Quantum free energy of a crystal with the three-sublattice triangular structure at T = 1/4

An infinite planar crystal has lattice vectors (1, 1) and (−1, 2) along two unit axes at 60°, with A of mass 2 at (0, 0), B of mass 1 at (1, 0) and C of mass 8 at (2, 0). Each pair along a unit vector n has energy ½κ(n·(u − u′))² in its in-plane displacements, with κ = 3 at distance 1 and κ = 1 at distance √3. With ħ and Boltzmann's constant 1, bound W, the excess of the quantum over the classical free energy per mode.

Bounds are rounded outwards (lower ones down, upper ones up), and the gaps between them come from the printed numbers.

W is the mean of g = T ln(sinh y/y), y = 2√x, over the eigenvalues x = ω² of D, the matrix of force constants with each row divided by the mass of its site. As a sum of T ln(1 + x/ν²) over Matsubara frequencies ν, g(x) has derivatives of alternating sign. Since (a − b)² ≤ 2a² + 2b² for each spring, x is at most twice the highest ω² of one atom with the rest clamped, so x ≤ 24.

Site A has three springs of 3 to mass 8, three springs of 3 to mass 1 and six springs of 1 to mass 2, so its own block of D has eigenvalues 6, 6 and it adds to tr D² 2×6² + 3×9/16 + 3×9/2 + 6×1/4 = 1419/16.
Site B has three springs of 3 to mass 8, three springs of 3 to mass 2 and six springs of 1 to mass 1, so its own block of D has eigenvalues 12, 12 and it adds to tr D² 2×12² + 3×9/8 + 3×9/2 + 6×1 = 2487/8.
Site C has three springs of 3 to mass 2, three springs of 3 to mass 1 and six springs of 1 to mass 8, so its own block of D has eigenvalues 3/2, 3/2 and it adds to tr D² 2×(3/2)² + 3×9/16 + 3×9/8 + 6×1/64 = 309/32.

For k = 0, 1, …, the moments mₖ = ⟨xᵏ⟩ begin 1, 13/2, 4365/64, 1704835/2048, then about 10791.3, 144050. The means of (24 − x)xᵏ begin 35/2, 5619/64, 1647485/2048, then about 9187.28, 114940. These means, and the rules and series below, use the unrounded moments.

A Gauss, Radau or Lobatto rule replaces the spectrum by a few weighted nodes with the same moments up to order K, fixing none, one or both ends of x's range as nodes. The others are the roots of a polynomial that is orthogonal under the weight which vanishes at those ends. The rule integrates a Hermite interpolant of g, whose remainder has one sign, so rules with a node at 0 give lower bounds and the others upper bounds.
K = 1: Lobatto gives (35/48) g(0) + (13/48) g(24), so W ≥ 0.461.
   Gauss gives g(13/2), so W ≤ 0.695.
K = 2: Radau gives 0.3805 g(0) + 0.6195 g(4365/416), so W ≥ 0.606.
   Radau gives 0.9219 g(5.017) + 0.078124 g(24) ≈ 0.5271 + 0.1333, so W ≤ 0.661.
K = 3: Lobatto gives 0.3299 g(0) + 0.6458 g(9.162) + 0.02428 g(24) ≈ 0 + 0.575 + 0.041, so W ≥ 0.616.
   Gauss, from the roots of 53152x² − 796915x + 1554815, gives 0.5960 g(2.306) + 0.40401 g(12.688) ≈ 0.1834 + 0.4512, so W ≤ 0.635.
K = 4: Radau, from the roots of x² − 17.60864x + 56.69619, gives 0.1842 g(0) + 0.48270 g(4.2414) + 0.333102 g(13.3672) ≈ 0 + 0.24255 + 0.38553, so W ≥ 0.6280.
   Radau, from the roots of x² − 14.1538x + 25.0413, gives 0.56331 g(2.0728) + 0.431923 g(12.0810) + 0.004763 g(24) ≈ 0.15851 + 0.46642 + 0.00812, so W ≤ 0.6331.

Gaps are relative to the last row's midpoint, W ≈ 0.630, and some odd K are skipped.
K | W ≥ | W ≤ | gap/W
5 | 0.6287 | 0.6308 | 0.33%
6 | 0.62984 | 0.63054 | 0.11%
7 | 0.62999 | 0.63032 | 0.052%
8 | 0.630213 | 0.630301 | 0.014%
10 | 0.630245 | 0.630260 | 0.0024%
12 | 0.6302498 | 0.6302527 | 0.00046%
14 | 0.63025082 | 0.63025116 | 5.4×10⁻⁵%
These rules and 18 exact moments took 0.4 s. The Wigner–Kirkwood series begins with about 1.083 − 1.516 + 4.698 − 18.27 ≈ −14.01, with growing terms. At K = 8, knowing only x ≤ 48 gives W ≤ 0.630310, and having no ceiling W ≤ 0.630319, which multiply the gap by 1.1 and 1.2.

Doubling the mass of every A changes the moments to 1, 11/2, 3615/64, 710905/1024, 146842551/16384, …, and K = 14 then gives 0.54330963 ≤ W′ ≤ 0.54330993. The reduced isotopic partition-function ratio r per A has ln r = 6(W − W′)/T, so 2.086581 ≤ ln r ≤ 2.086597, where Bigeleisen and Mayer's first-order formula gives 4.00.